A relativistic kinetic energy with a quadratic-plus-cubic potential in three dimensions

(a) A particle in three dimensions has H = √(p² + M²) + V with M = 2 and V = r³/2 + r² (ħ = c = 1). Enclose its lowest energy E₀.
(b) As in (a), with V = r³ + r².
(c) As in (a), with V = 2r³ + r².

Bounds are rounded outwards (lower ones down, upper ones up), and Kato's constant is rounded down. Gaps and percentages come from the rounded numbers as printed.

(a) As e^(−t|p|) preserves positivity, Barta's |p| ≥ (|p|φ)/φ holds for φ > 0. On the Poisson kernel b(b² + r²)^(−2), and on its integral over b, |p| acts as −∂/∂b. By Cauchy–Schwarz, √(p² + M²) ≥ k|p| + M√(1 − k²) for 0 ≤ k ≤ 1.

Kato's inequality has the constant 2/π > 5/8 here, so |p| ≥ (5/8)/r. With k = 3/5 and U = V + (3/5)((5/8)/r),
  r(U − 1) = r⁴/2 + r³ − r + 3/8 = (r − 1/2)²(r²/2 + 3r/2 + 11/8) + 1/32 ≥ 0
so E₀ ≥ 1 + 8/5 = 13/5 = 2.6.

φ = (1/4 + r²)^(−1) gives |p| ≥ 1/(1/4 + r²). With k = 3/5 and U = V + (3/5)(1/(1/4 + r²)),
  (4r² + 1)(U − 7/5) = 2r⁵ + 4r⁴ + r³/2 − 23r²/5 + 1 = r(r − 2/3)²(2r² + 20r/3 + 17/2) + (289/81)(r − 9/17)² + 82r²/405 ≥ 0
so E₀ ≥ 7/5 + 8/5 = 3.

φ = (1 + r²)^(−2) gives |p| ≥ (3 − r²)/(1 + r²). With k = 3/5 and U = V + (3/5)((3 − r²)/(1 + r²)),
  (r² + 1)(U − 8/5) = r⁵/2 + r⁴ + r³/2 − 6r²/5 + 1/5 = (r − 3/5)²(r³/2 + 35r²/27 + 50r/27 + 5/9) + 41r⁴/135 + 16r³/675 ≥ 0
so E₀ ≥ 8/5 + 8/5 = 16/5 = 3.2.

Upper bound. The state ψ = e^(−a²r²/2) has ⟨H⟩ ≤ √(3a²/2 + 4) + 2/(√π·a³) + 3/(2a²), by concavity of the root. That is least near a = 1.76, and a = 5/3 gives E₀ ≤ 7√6/6 + 54/(125√π) + 27/50 < 3.642.

So 3.200 ≤ E₀ ≤ 3.642, a gap of 28% of the height above M + min V (1.57). Numerically (uncertified) E₀ ≈ 3.5691. On the same scale the lower bounds 2.600, 3.000 and 3.200 miss it by 62%, 36% and 24%, and the upper by 4.6%.

(b) Kato's inequality has the constant 2/π > 5/8 here, so |p| ≥ (5/8)/r. With k = 3/5 and U = V + (3/5)((5/8)/r),
  r(U − 17/16) = r⁴ + r³ − 17r/16 + 3/8 = (r − 1/2)²(r² + 7r/4 + 3/2) + r³/4 ≥ 0
so E₀ ≥ 17/16 + 8/5 = 213/80 > 2.66.

φ = (1/4 + r²)^(−1) gives |p| ≥ 1/(1/4 + r²). With k = 3/5 and U = V + (3/5)(1/(1/4 + r²)),
  (4r² + 1)(U − 3/2) = 4r⁵ + 4r⁴ + r³ − 5r² + 9/10 = r(r − 7/12)²(4r² + 26r/3 + 39/4) + (185/54)(r − 1/2)² + 187r/1728 + 47/1080 ≥ 0
so E₀ ≥ 3/2 + 8/5 = 31/10 = 3.1.

φ = (9/16 + r²)^(−2) gives |p| ≥ (9/4 − 4r²/3)/(9/16 + r²). With k = 3/5 and U = V + (3/5)((9/4 − 4r²/3)/(9/16 + r²)),
  (16r² + 9)(U − 17/10) = 16r⁵ + 16r⁴ + 9r³ − 31r² + 63/10 = r(r − 2/3)²(16r² + 112r/3 + 155/3) + (575/27)(r − 62/115)² + 683/6210 ≥ 0
so E₀ ≥ 17/10 + 8/5 = 33/10 = 3.3.

Upper bound. The state ψ = e^(−a²r²/2) has ⟨H⟩ ≤ √(3a²/2 + 4) + 4/(√π·a³) + 3/(2a²), by concavity of the root. That is least near a = 1.91, and a = 2 gives E₀ ≤ √10 + 1/(2√π) + 3/8 < 3.82.

So 3.30 ≤ E₀ ≤ 3.82, a gap of 30% of the height above M + min V (1.74). Numerically (uncertified) E₀ ≈ 3.737. On the same scale the lower bounds 2.66, 3.10 and 3.30 miss it by 62%, 37% and 25%, and the upper by 4.8%.

(c) Kato's inequality has the constant 2/π > 5/8 here, so |p| ≥ (5/8)/r. With k = 3/5 and U = V + (3/5)((5/8)/r),
  r(U − 7/6) = 2r⁴ + r³ − 7r/6 + 3/8 = (r − 1/2)²(2r² + 3r + 11/24) + (49/24)(r − 5/14)² ≥ 0
so E₀ ≥ 7/6 + 8/5 = 83/30 > 2.76.

φ = (1/4 + r²)^(−1) gives |p| ≥ 1/(1/4 + r²). With k = 3/5 and U = V + (3/5)(1/(1/4 + r²)),
  (4r² + 1)(U − 67/40) = 8r⁵ + 4r⁴ + 2r³ − 57r²/10 + 29/40 = (r − 1/2)²(8r³ + 12r² + 58r/5 + 29/10) + 2r³/5 ≥ 0
so E₀ ≥ 67/40 + 8/5 = 131/40 > 3.27.

φ = (16/25 + r²)^(−2) gives |p| ≥ (12/5 − 5r²/4)/(16/25 + r²). With k = 4/5 and U = V + (4/5)((12/5 − 5r²/4)/(16/25 + r²)),
  (25r² + 16)(U − 58/25) = 50r⁵ + 25r⁴ + 32r³ − 67r² + 272/25 = r(r − 3/5)²(50r² + 85r + 116) + (208/5)(r − 261/520)² + 2599/6500 ≥ 0
so E₀ ≥ 58/25 + 6/5 = 88/25 = 3.52.

Upper bound. The state ψ = e^(−a²r²/2) has ⟨H⟩ ≤ √(3a²/2 + 4) + 8/(√π·a³) + 3/(2a²), by concavity of the root. That is least near a = 2.13, and a = 2 gives E₀ ≤ √10 + 1/√π + 3/8 < 4.11.

So 3.52 ≤ E₀ ≤ 4.11, a gap of 30% of the height above M + min V (1.99). Numerically (uncertified) E₀ ≈ 3.990. On the same scale the lower bounds 2.76, 3.27 and 3.52 miss it by 62%, 36% and 24%, and the upper by 6.0%.